The equation of state of the Hubbard model on a chain with triangles and five sites per cell

Spin-½ electrons move on an infinite one-dimensional lattice with sites A, B, C, D and E in each cell. Each cell's bonds, with the far end's cell offset in brackets, are of four types:
  α: A–D, D–E
  β: B–C, C–B(1)
  γ: B–D
  δ: C–C(1)
Coordination numbers are 1 for A and E, 3 for B and D, and 4 for C.

  H = −Σ_bonds t T_ij + Σ_sites U d_i,

with T_ij = Σ_σ (c†_iσ c_jσ + h.c.), n_i = n_i↑ + n_i↓ and d_i = n_i↑ n_i↓. Here t = 1 and U = 12. Let e(n) be the ground-state energy per site at n electrons per site. What do bounds on it prove about the chemical potential, the charge gap at n = 3/5 and phase separation?

Bounds are rounded outwards (lower ones down, upper ones up), and the lines' intercepts down; a tiny safety margin can shift even round values. Percentages come from the printed numbers.

Lower bounds come from Anderson's argument. In a symmetry-averaged state equivalent terms have equal means, so one cell of H − μ Σ n_i has the same mean as any cluster operator h with the same total coefficient for each type of term. That mean is at least the lowest level of h over all particle numbers, or the sum of these if several clusters share h. The equivalent sites are A ~ E. The coefficients are optimized on the sites C0 B1 C1 D1 (I) and A0 B0 D0 E0 (II), and then on C0 A1 B1 C1 D1 E1 B2 C2, there with T_ij and S_i·S_j allowed on further pairs (S_i the spin at i), in 8 s a point. Sites are named by position, so B1 is site B of cell 1. Upper bounds are from matrix-product states of bond dimension up to 56. The gap between the two is given relative to the energy that the upper bound gains over uncorrelated sites, filled at random so as to minimize just the on-site terms.

At n = 3/5, with sites numbered from 1 as listed, the coefficients on four sites, at μ = 0.05, round to
  h on I = −2(T_12 + T_23)/2 − 0.67 T_24 − T_13 + 11.26 d_2 + 12(d_1 + d_3)/2 + 1.48 d_4 + 0.05 n_2 − 0.05(n_1 + n_3)/2 − 0.11 n_4.
  h on II = −2(T_13 + T_34)/2 − 0.33 T_23 + 24(d_1 + d_4)/2 + 0.74 d_2 + 10.52 d_3 − 0.1(n_1 + n_4)/2 − 0.1 n_2 + 0.06 n_3.
With 0, 1, 2, … electrons the lowest levels are about 0.00, −2.08, −3.080, −3.078, −2.01, 0.41, 5.89, 12.87, 24.52 on I; 0.00, −1.45, −1.867, −1.868, −1.29, −0.03, 10.06, 22.14, 34.98 on II. The proved minima give e ≥ [−3.0799 − 1.8681 + 0.05 × 3]/5 ≥ −0.960.

The table's other lower bounds, including all those on 8 sites, come from separate certificates that are not shown. Unless stated otherwise, what follows uses the better lower bound in each row. Each certificate holds at every density, as a line of slope μ below e(n).
n | lower bound, 4 sites | lower bound, 8 sites | upper bound | uncorrelated sites | gap | the better bound's line
1/5 | −0.566 | −0.540 | −0.486 | 0 | 11% | −0.238 − 1.51n
2/5 | −0.887 | −0.770 | −0.726 | 0 | 6.1% | −0.597 − 0.433n
3/5 | −0.960 | −0.821 | −0.775 | 0 | 5.9% | −0.95 + 0.215n
4/5 | −0.803 | −0.663 | −0.615 | 0 | 7.8% | −1.638 + 1.218n
1 | −0.307 | −0.238 | −0.220 | 0 | 8.2% | −5.775 + 5.537n
6/5 | 1.721 | 1.801 | 1.837 | 2.400 | 6.4% | −11.177 + 10.815n
7/5 | 3.987 | 4.070 | 4.095 | 4.800 | 3.5% | −12.602 + 11.908n
8/5 | 6.482 | 6.532 | 6.549 | 7.200 | 2.6% | −14.257 + 12.993n
9/5 | 9.199 | 9.199 | 9.201 | 9.600 | 0.50% | −16.001 + 14n
Exactly, e(0) = 0 and e(2) = 12.

Since e is convex, its slopes on either side of n lie between those of any chords to a lower and a higher density. The best chords give:
  n = 1/5: μ ≥ (−0.540 − 0)/0.2 ≥ −2.70 and μ ≤ (−0.726 + 0.540)/0.2 ≤ −0.93
  n = 2/5: μ ≥ (−0.770 + 0.486)/0.2 ≥ −1.42 and μ ≤ (−0.775 + 0.770)/0.2 ≤ −0.02
  n = 3/5: μ ≥ (−0.821 + 0.726)/0.2 ≥ −0.48 and μ ≤ (−0.615 + 0.821)/0.2 ≤ 1.03
  n = 4/5: μ ≥ (−0.663 + 0.775)/0.2 ≥ 0.56 and μ ≤ (−0.220 + 0.663)/0.2 ≤ 2.22
  n = 1: μ ≥ (−0.238 + 0.615)/0.2 ≥ 1.88 and μ ≤ (1.837 + 0.238)/0.2 ≤ 10.38
  n = 6/5: μ ≥ (1.801 + 0.220)/0.2 ≥ 10.10 and μ ≤ (4.095 − 1.801)/0.2 ≤ 11.47
  n = 7/5: μ ≥ (4.070 − 1.837)/0.2 ≥ 11.16 and μ ≤ (6.549 − 4.070)/0.2 ≤ 12.40
  n = 8/5: μ ≥ (6.532 − 4.095)/0.2 ≥ 12.18 and μ ≤ (9.201 − 6.532)/0.2 ≤ 13.35
  n = 9/5: μ ≥ (9.199 − 6.549)/0.2 ≥ 13.25 and μ ≤ (12 − 9.199)/0.2 ≤ 14.01
The charge gap at n = 3/5, the jump of the slope, is at most 1.03 + 0.48 = 1.51. Chords cannot show that it is positive.

If two densities coexist, e is linear between them. That rules out these pairs, and any that enclose them:
  0 and 2/5: mixed with weights 1/2 and 1/2, they have energy at least −0.385, but e(1/5) ≤ −0.486;
  1/5 and 3/5: mixed with weights 1/2 and 1/2, they have energy at least −0.681, but e(2/5) ≤ −0.726;
  2/5 and 4/5: mixed with weights 1/2 and 1/2, they have energy at least −0.717, but e(3/5) ≤ −0.775;
  3/5 and 1: mixed with weights 1/2 and 1/2, they have energy at least −0.530, but e(4/5) ≤ −0.615;
  4/5 and 6/5: mixed with weights 1/2 and 1/2, they have energy at least 0.569, but e(1) ≤ −0.220;
  1 and 7/5: mixed with weights 1/2 and 1/2, they have energy at least 1.916, but e(6/5) ≤ 1.837;
  6/5 and 8/5: mixed with weights 1/2 and 1/2, they have energy at least 4.166, but e(7/5) ≤ 4.095;
  7/5 and 9/5: mixed with weights 1/2 and 1/2, they have energy at least 6.634, but e(8/5) ≤ 6.549;
  8/5 and 2: mixed with weights 1/2 and 1/2, they have energy at least 9.266, but e(9/5) ≤ 9.201.

At a given μ the density minimizes e − μn. A line a + sn and a trial value Φ of e − μn then require a + (s − μ)n ≤ Φ.
  At μ = 1.5 the state with n = 4/5 reaches −1.815, so n ≥ (−1.815 + 0.950)/(0.215 − 1.5) ≥ 0.67 and n ≤ (−1.815 + 5.775)/(5.537 − 1.5) ≤ 0.99.
  At μ = 4.5 the state with n = 1 reaches −4.720, so n ≥ (−4.720 + 1.638)/(1.218 − 4.5) ≥ 0.93 and n ≤ (−4.720 + 5.775)/(5.537 − 4.5) ≤ 1.02.
  At μ = 8 the state with n = 1 reaches −8.220, so n ≥ (−8.220 + 5.775)/(5.537 − 8) ≥ 0.99 and n ≤ (−8.220 + 11.177)/(10.815 − 8) ≤ 1.06.
  At μ = 11 the state with n = 6/5 reaches −11.363, so n ≥ (−11.363 + 5.775)/(5.537 − 11) ≥ 1.02 and n ≤ (−11.363 + 12.602)/(11.908 − 11) ≤ 1.37.